Rydberg blockade on a 25-site patch of the kagome lattice, at detuning Δ = −1

25 atoms sit on a triangular grid of spacing 1 (dots are empty):
   .   .   .   1   .   2
 .   3   4   5   6   7   8
   .   .   9   .  10   .
 .  11  12  13  14  15   .
   .  16   .  17   .   .
18  19  20  21  22  23   .
  24   .  25   .   .   .
A radius of 2.3 blockades 110 pairs. No such pair may be doubly excited. In units of half the Rabi frequency, H = −Σ σˣᵢ − Δk on the allowed configurations, where k counts excited atoms and Δ = −1. Bound the lowest energy E₀.

Bounds, including those on Hψ/ψ, ⟨k⟩ and the cliques' levels, are rounded outwards (lower ones down, upper ones up). Widths come from the printed bounds.

Keeping the blockade only inside the cliques {1,2}, {3,4,5,9,12}, {6,7,8,10,15}, {11,13}, {14,17,21,22,23}, {16,18,19,20,24}, {25} enlarges the space, which can only lower the energy. Each clique is then a superatom whose drive grows as √size, with lowest level −(−1 + √(1 + 4×5))/2 > −1.792, −(−1 + √(1 + 4×2))/2 = −1 and −(−1 + √(1 + 4×1))/2 > −0.619, so E₀ ≥ −4×1.792 − 2×1 − 0.619 = −9.787.

Off-diagonal elements are ≤ 0, so E₀ ≥ min Hψ/ψ for any ψ > 0 (Barta). The N(k) configurations with k excitations leave at most F(k) atoms free to be excited. Take ψ = 0.41ᵏ. Then Hψ/ψ (last column) is lowest for an excited set that leaves the most free:
k | N | such a set | its free atoms | F | −k/0.41 + k − 0.41F ≥
0 | 1 | {} | {1…25} | 25 | −10.25
1 | 25 | {2} | {3,4,5,9,11…25} | 19 | −9.23
2 | 190 | {1,8} | {3,11,12,13,14,16…25} | 15 | −9.03
3 | 529 | {1,3,8} | {13,14,16…25} | 12 | −9.24
4 | 520 | {1,3,8,18} | {13,14,17,21,22,23,25} | 7 | −8.63
5 | 131 | {1,3,8,13,23} | {18,19,24,25} | 4 | −8.84
6 | 14 | {1,3,8,13,18,23} | {25} | 1 | −9.05
7 | 1 | {1,3,8,13,18,23,25} | {} | 0 | −10.08
So this ψ gives E₀ ≥ −10.25. From above, ψ = 0.3ᵏ weights the rows by N×0.09ᵏ, mostly k = 0 (19.2%), k = 1 (43.2%), k = 2 (29.5%) and k = 3 (7.4%). The unrounded weights give ⟨k⟩ ≥ 1.271, so E₀ ≤ −(−1 + 2/0.3)⟨k⟩ ≤ −7.20.

Now let ψ be any function of k. Barta gives E₀ ≥ −9.14 if every ratio r(k) = ψ(k+1)/ψ(k) has F(k)r(k) ≤ 9.14 + k − k/r(k−1). Rounding each down:
  r(0) = 9.14/25 → 0.3656
  r(1) = (9.14 + 1 − 1/0.3656)/19 → 0.3897
  r(2) = (9.14 + 2 − 2/0.3897)/15 → 0.4005
  r(3) = (9.14 + 3 − 3/0.4005)/12 → 0.3874
  r(4) = (9.14 + 4 − 4/0.3874)/7 → 0.4021
  r(5) = (9.14 + 5 − 5/0.4021)/4 → 0.4263
  r(6) = (9.14 + 6 − 6/0.4263)/1 → 1.0654
and finally 9.14 + 7 − 7/1.0654 ≈ 9.6 ≥ 0. This is a tridiagonal eigenproblem with squared off-diagonals (k+1)F(k) = 25, 38, 45, 48, 35, 24, 7. Rayleigh's upper bound replaces F(k) by its mean (k+1)N(k+1)/N(k), giving 25, 2²×190/25 ≈ 30.4, 3²×529/190 ≈ 25.1, 4²×520/529 ≈ 15.7, 5²×131/520 ≈ 6.30, 6²×14/131 ≈ 3.85, 7²×1/14 ≈ 3.50.

Or each excited atom brings its own factor:
atoms | neighbours | factor | true occupation ≈
2, 24 | 2: {1,6,7,8,10} | 0.41 | 0.09
3, 23 | 3: {4,5,9,11,12} | 0.45 | 0.11
8, 18 | 8: {2,6,7,10,15} | 0.45 | 0.10
1, 25 | 1: {2,4,5,6,7,9,10} | 0.45 | 0.08
4, 22 | 4: {1,3,5,6,9,11,12,13} | 0.36 | 0.06
7, 19 | 7: {1,2,5,6,8,10,14,15} | 0.33 | 0.05
11, 15 | 11: {3,4,9,12,13,16,18,19,20} | 0.4 | 0.05
5, 21 | 5: {1,3,4,6,7,9,10,12,13,14} | 0.4 | 0.04
6, 20 | 6: {1,2,4,5,7,8,9,10,13,14,15} | 0.27 | 0.03
10, 16 | 10: {1,2,5…9,13,14,15,17} | 0.27 | 0.03
9, 17 | 9: {1,3,4,5,6,10…14,16,17} | 0.25 | 0.03
12, 14 | 12: {3,4,5,9,11,13,14,16,17,19,20,21} | 0.27 | 0.03
13 | 13: {4,5,6,9,10,11,12,14,15,16,17,20,21,22} | 0.36 | 0.03
Of the 1411 configurations, none is worse than the first of these three:
  {1,3,8,13,18,23,25} excited, none free: 7 − 6/0.45 − 1/0.36 ≥ −9.112
  {1,3,8,14,16} excited, none free: 5 − 3/0.45 − 2/0.27 ≥ −9.075
  {1,3,8,14,20} excited, none free: 5 − 3/0.45 − 2/0.27 ≥ −9.075
So E₀ ≥ −9.112, against −10.25 with one factor.

Barta's and Rayleigh's bounds, each optimized separately, with parameters counted after symmetry and widths relative to the 7.3713 that driving provably gains:
  ψ(k), from the two tridiagonal eigenvalues (7 parameters): [−9.1378, −7.2301], 26%
  a factor per excited atom (13 parameters): [−8.9784, −7.3505], 22%
  × a function of k (19 parameters, 0.2 s): [−7.9850, −7.3571], 8.5%
  × a factor per free atom (32 parameters, 0.3 s): [−7.4652, −7.3708], 1.3%
  × pair factors at distance 2 in the blockade graph (94 parameters, 2 s): [−7.4076, −7.3711], 0.50%
  eigenvector (all 1411 configurations): [−7.3714, −7.3713]

Elsewhere ψ(k) gives [−4.94, −4.43] at Δ = −4, [−11.74, −8.78] at Δ = 0, [−19.36, −15.40] at Δ = 2 and [−140.36, −140.17] at Δ = 20. For large Δ the ends approach −7Δ − 7/Δ and −7Δ − 3.50/Δ.